Closed-walk bounds for the Γ-matrix Kitaev model on a bond-depleted kagome lattice, K = (1, 1, 1)

Spins 3/2, each with five anticommuting Hermitian matrices Γ that square to 1, sit on an infinite kagome lattice with 1/6 of its bonds removed. Its 2D cell has six sites (A1, A2, B1, B2, C1, C2), and B2(1,0) is B2 shifted by (1,0) cells. Each cell's ten bonds form three symmetry classes:
class 1, K₁ = 1: A1–B1, A1–B2, A2–B1, A2–B2(1,0) (making chains)
class 2, K₂ = 1: A1–C1, A1–C2, A2–C1(1,1), A2–C2(0,1) (making chains)
class 3, K₃ = 1: B1–B2, B1–B2(1,0) (making chains)
A site uses a different Γ for each of its bonds in H = Σ K ΓᵢΓⱼ. Bound the ground-state energy per site, e, without assuming a flux sector.

Bounds are rounded outwards (lower ones down, upper ones up), and any percentage after “over” down. Gaps come from the printed bounds.

Kitaev's mapping turns H into free Majorana fermions with conserved bond signs uᵢⱼ = −uⱼᵢ = ±1. For the best signs, e = −⟨|ε|⟩/2, averaged over the eigenvalues ε of Mᵢⱼ = iKuᵢⱼ. Row sums show |ε| ≤ 4. The moments μₙ = ⟨εⁿ⟩ count closed walks, and odd loops cancel against their reverses. Let w₁, w₂, w₃, w₄ be the mean product of iu around these loops, from −1 (π flux) to 1:
w₁: A1–B2–B1–B2(1,0)–A1(1,0)–C1(1,0)–A2(0,−1)–C2, four octagons a cell
w₂: A1–B1–A2–B2(1,0)–A1(1,0)–C1(1,0)–A2(0,−1)–C2, two octagons a cell
w₃: A1–B1–B2(1,0)–A1(1,0)–C1(1,0)–A2(0,−1)–B1(0,−1)–B2(0,−1)–A2(−1,−1)–C1, two decagons a cell
w₄: A1–B2–B1–A2–B2(1,0)–B1(1,0)–A1(1,0)–C1(1,0)–A2(0,−1)–C2, two decagons a cell
With ΣK² = 4 at A1, 4 at B1 and 2 at C1,
  μ₂ = 10/3
  μ₄ = 62/3
  μ₆ = 454/3
  μ₈ = 3598/3 + (32/3)w₁ + (16/3)w₂
  μ₁₀ = 29830/3 + (760/3)w₁ + (380/3)w₂ + (20/3)w₃ + (20/3)w₄
  μ₁₂ = 254474/3 + 4032w₁ + 1984w₂ + 208w₃ + 184w₄ + 136v
where −1 ≤ v ≤ 1 averages the 34 further loops a cell that 12 steps can trace.

Cauchy–Schwarz gives e ≥ −√μ₂/2 ≥ −0.9129. An even polynomial that touches t = |ε| from above at 1 and 3 uses more:
  171 + 235t² − 23t⁴ + t⁶ − 384t = (t − 1)²(t − 3)²(19 + 8t + t²) ≥ 0.
Averaging gives 384⟨|ε|⟩ ≤ 1891/3 for any flux. So e ≥ −1891/2304 > −0.8208.

For a trial sector, take u = 1 along each bond as listed, but −1 on A1–B1, B1–B2(1,0), A1(0,1)–B1(0,1) and B1(0,1)–B2(0,1), repeated by (1,0) and (0,2). Then w₁ = −1, w₂ = −1, w₃ = 1 and w₄ = 1, and this sector has μ₄ = 62/3 and μ₆ = 454/3. Hölder's inequality gives e ≤ −√(μ₂³/μ₄)/2 ≤ −0.6693, and polynomials under |ε| of degree 8, 12, 16 and 60 give −0.7442, −0.7654, −0.7733 and −0.7827. An uncertified band sum is −0.7839.

Any even polynomial above |ε| on [0, 4] bounds e from below once every loop is given its worst flux. A linear program picks one of each degree, and Sturm's theorem checks it. The last two columns describe the uncertified optimum, and like the gap they use the loop relations.
degree | loop types | e ≥ | with loop relations | relative gap to −0.7827 | touches at t | w₁, w₂, w₃, w₄
2 | 0 | −0.9129 | −0.9129 | 17% | 1.8 | –
4 | 0 | −0.8703 | −0.8703 | 11% | 1.6, 4.0 | –
6 | 0 | −0.8164 | −0.8164 | 4.3% | 1.0, 2.7 | –
8 | 2 | −0.8120 | −0.8120 | 3.7% | 1.0, 2.7, 4.0 | −1, −1
10 | 4 | −0.8016 | −0.8016 | 2.4% | 0.8, 2.0, 2.9 | −1, −1, 1, 1
12 | 15 | −0.8010 | −0.8001 | 2.2% | 0.7, 1.9, 2.9, 4.0 | −1, −1, 1, 1
14 | 46 | −0.7985 | −0.7949 | 1.6% | 0.6, 1.5, 2.5, 3.0 | −1, −1, 1, 1
16 | 144 | −0.7985 | −0.7942 | 1.5% | 0.6, 1.5, 2.5, 3.0, 4.0 | −1, −1, 1, 1
18 | 466 | −0.7985 | −0.7918 | 1.2% | 0.5, 1.3, 2.1, 2.7, 3.0 | −0.97, −0.96, 0.97, 0.97
The 9968 loop relations at degree 18 are among the linear inequalities that follow when two loops' signs fix that of a third.

The best lower bound is the table's entry for degree 18 with loop relations, from a separate polynomial that isn't printed. So −0.7918 ≤ e ≤ −0.7827. At degree 18 with the loop relations, w₁ ≥ 0.79 would force e ≥ −0.7826, so over 10% of those octagons have π flux. The 0.0091 between the bounds is too wide for this energy argument to fix the sign of w₁, w₂ or w₃. Only w₁, w₂ and w₃ were tested in this way.